Extinction rate of a population with one-way infection and coalescence

Each site of an infinite chain is empty (0) or holds a particle (1). Strings of adjacent sites change as follows:
1 → 0 at rate 1
10 → 11 at rate 1
11 → 10 and 11 → 01 at rate 1 each
Bound the gap α above the empty state: the supremum of the rates at which the mean particle number decays exponentially from every finite start.

Bounds are rounded outwards (lower ones down, upper ones up). The percentage width comes from the printed bounds.

Let [w] count the occurrences of a pattern w, with * for any site, and let a prime denote the expected rate of change. Empty sites can be eliminated, as in [10] = [1] − [11]. Then
[1]′ = −3[11]
[11]′ = [1] − 5[11] + [1*1] − 3[111]
[1*1]′ = [11] − 2[1*1] − 3[111] + [1**1] − [1*11] − 2[11*1]
[111]′ = [11] + [1*1] − 9[111] + [1*11] − 3[1111]

Lower bounds. These equations need not close. It is enough to find a combination F, at least a multiple of the particle number, with F′ ≤ −γF in every finite configuration; then α ≥ γ.
- F = [1] has F′ = −3[11]. On the configurations 1, 11, 101, 111, 1001, 1011, 1101, 1111, −F′/F is 0, 1.50, 0, 2.00, 0, 1.00, 1.00, 2.25. In general −F′ = 3[11] ≥ 0, which does not show decay.
- F = 20[1] − 9[11] = 11[1] + 9[01] has F′ = −9[1] − 15[11] − 9[1*1] + 27[111]. On the configurations 1, 11, 101, 111, 1001, 1011, 1101, 1111, −F′/F is 0.45, 1.06, 0.68, 0.93, 0.45, 1.00, 1.00, 0.85. In general −F′ − 0.45F = 1.05[11] + 18[011] + 9[101] ≥ 0, so α ≥ 0.45.
- F = 100[1] − 66[11] − 8[1*1] + 23[111] = 49[1] + 28[01] + 8[001] + 15[010] has F′ = −66[1] + 45[11] − 27[1*1] + 15[111] − 8[1**1] + 31[1*11] + 16[11*1] − 69[1111]. On the configurations 1, 11, 101, 111, 1001, 1011, 1101, 1111, −F′/F is 0.66, 0.65, 0.83, 0.66, 0.70, 0.69, 0.76, 0.79. In general −F′ − 0.64F = 0.62[1] + 1.38[010] + 1.12[101] + 1.02[111] + 8[0101] + 8[1001] + 23[1010] + 30[1111] ≥ 0, so α ≥ 0.64.

Upper bounds. Ending the process once its particles span more than 3 sites only speeds the decay. The shapes 1, 11, 101, 111 then have the generator G = [[−2,1,0,0], [4,−5,0,1], [2,0,−4,1], [0,4,3,−8]]. The vector f = (20, 24, 19, 21) has −Gf = (16, 19, 15, 15) ≤ 0.800f, so α ≤ 0.800. Widths 2, 4, 6, 9, 12 with f optimized give 1.00, 0.725, 0.6842, 0.67547, 0.674774 (the last in 3 s).

An F with F′ ≥ −γF likewise gives α ≤ γ. Linear programs over the patterns up to each length, verified in integers, give:
length | α ≥ | α ≤ | seconds
1 | none | 3.00 | 0.2
2 | 0.458 | 1.27 | 0.2
3 | 0.657 | 0.839 | 0.2
4 | 0.6718 | 0.729 | 0.2
5 | 0.67433 | 0.695 | 0.2
6 | 0.67465 | 0.6829 | 0.4
8 | 0.674710 | 0.6762 | 5

So 0.674710 ≤ α ≤ 0.674774, a width of 0.0095% of the upper bound. Of the lengths tried, 2 is the first to prove exponential extinction.